Entropy of the five-colouring problem on a two-dimensional net with coordination 3 and 7

The infinite net has sites A and B in each cell (x,y). The bonds are A–B, A–B(1,0), A–B(0,−1), B–B(1,0), B–B(0,1) and their translates, where a bare letter means cell 0. Each site has one of the colours a, b, c, d, e, and δᵢⱼ is 1 for equal colours and 0 otherwise. The Boltzmann weight has a factor (1 − δᵢⱼ) for each bond. Z sums these weights on a box of N sites with free boundaries. Bound p = lim (ln Z)/N, the entropy per site.

Bounds are rounded outwards (lower ones down, upper ones up). Gaps and percentages come from the printed numbers.

Label sublattices by x + y mod 2, and give the states a, b, c, d, e independent probabilities (1/3, 1/3, 1/3, 0, 0) on A; (0, 0, 0, 0, 1) on B₀; (0, 0, 0, 1, 0) on B₁, which breaks no exclusion. No state has an entropy above p, so p ≥ 0.5493.

Order the sites by y, then x, then letter, and write the weight as a product of one factor W per site, which depends on that site and on a few earlier ones, its shield. Summing over the last site turns its W into a number R(shield), and so on backwards, so each site multiplies Z by between min R and max R. Moving a positive factor from some sites in one W to their translates in another leaves p unchanged, and can make R more even. Each site is numbered 0, and its shield 1, 2, … is the first k of its list, but always includes those before the semicolon, with which it interacts.
A: B(0,−1); B(1,−1), B(−1,0), A(−1,0), B(2,−1), B(3,−1), B(−2,0), B(4,−1)
B: A, B(−1,0), A(−1,0), B(0,−1); B(1,−1), B(2,−1), B(−2,0), B(3,−1)
Shield states are listed up to permuting the colours. States that break an exclusion within the shield cannot occur, and are left out.

With nothing moved, only the sites that interact with site 0 matter.
A: W = (1 − δ₀₁), and R = 4 always.
B: With the exclusion already obeyed on 2–3 and 1–4, W = (1 − δ₀₁)(1 − δ₀₂)(1 − δ₀₃)(1 − δ₀₄), so R(aabb) = R(abab) = 3, R(abcd) = 1, and otherwise R = 2.
Hence 4 × 1 ≤ e^(2p) ≤ 4 × 3, and 0.693 ≤ p ≤ 1.243.

At k = 3, move factors from 1,2 of B to 0,3 of A and 2,4 of B to 3,1 of A.
A: With the exclusion already obeyed on 1–2, W = (1 − δ₀₁) · 2^δ₀₃ · (4/3)^δ₁₃, so R(aba) = 4×4/3 = 16/3, R(abb) = R(abc) = 2 + 3 = 5.
B: With the exclusion already obeyed on 2–3 and 1–4, W = (1 − δ₀₁)(1 − δ₀₂)(1 − δ₀₃)(1 − δ₀₄) · (1/2)^δ₁₂ · (3/4)^δ₂₄, so R(aabb) = R(abcb) = 3×1/2 = 3/2, R(aabc) = R(abcd) = 2×1/2 = 1, R(abab) = 3×3/4 = 9/4, R(abac) = R(abcc) = 2.
Hence 5 × 1 ≤ e^(2p) ≤ 16/3 × 9/4, and 0.804 ≤ p ≤ 1.243.

At k = 4, move factors from 1,4 of A to 2,0 of A; 1,2 of B to 0,3 of A; 1,3 of B to 0,4 of A; 3,4 of B to 0,2 of A and 2,4 of B to 3,1 of A.
A: With the exclusion already obeyed on 1–2 and 3–4, W = (1 − δ₀₁) · (3/4)^(δ₀₂ − δ₁₄) · 2^δ₀₃ · (3/2)^(δ₀₂ + δ₀₄ + δ₁₃), so R(abab) = 81/32 + 3×3/2 = 225/32, R(abac) = 111/16, R(abba) = 7, R(abbc) = 23/4, R(abca) = 41/6, R(abcb) = 91/16, R(abcd) = 9/8 + 2 + 3/2 + 1 = 45/8.
B: With the exclusion already obeyed on 2–3 and 1–4, W = (1 − δ₀₁)(1 − δ₀₂)(1 − δ₀₃)(1 − δ₀₄) · (1/2)^δ₁₂ · (2/3)^(δ₁₃ + δ₂₄ + δ₃₄), so R(aabb) = R(aabc) = R(abcd) = 3×1/3 = 1, and otherwise R = 4/3.
Hence 45/8 × 1 ≤ e^(2p) ≤ 225/32 × 4/3, and 0.863 ≤ p ≤ 1.120.

Next, arbitrary moved factors are optimized for each side separately, the lower one by a local search. The upper bound is then the Markov entropy decomposition, which replaces the entropy per site by that of a site given its shield. Gaps are relative to Δ ≈ 1.01, the midpoint of the best bounds.
k | shield states | p ≥ | p ≤ | gap/Δ | time
1 | 8 | 0.693 | 1.243 | 54% | 0.06 s
2 | 8 | 0.804 | 1.243 | 43% | 0.07 s
3 | 10 | 0.852 | 1.211 | 36% | 0.07 s
4 | 14 | 0.939 | 1.099 | 16% | 0.07 s
5 | 40 | 0.972 | 1.026 | 5.3% | 0.09 s
6 | 132 | 0.995 | 1.026 | 3.1% | 0.1 s
7 | 476 | 1.002 | 1.016 | 1.4% | 0.2 s
8 | 1,804 | 1.0020 | 1.0109 | 0.88% | 2 s

Adding B(2,−1) for A and B(1,−1) for B at k = 5 divides the gap by 3.0, while adding B(−1,0) for A at k = 3 removes 18% of it. The Bethe approximation, 1.0516, lies 4.0% of Δ above the best upper bound. At k = 7, the upper bound is 1.243 with nothing moved, no better with one-site factors, 1.048 with pairs, 1.037 with triples, 1.021 with four-site factors and 1.016 with all.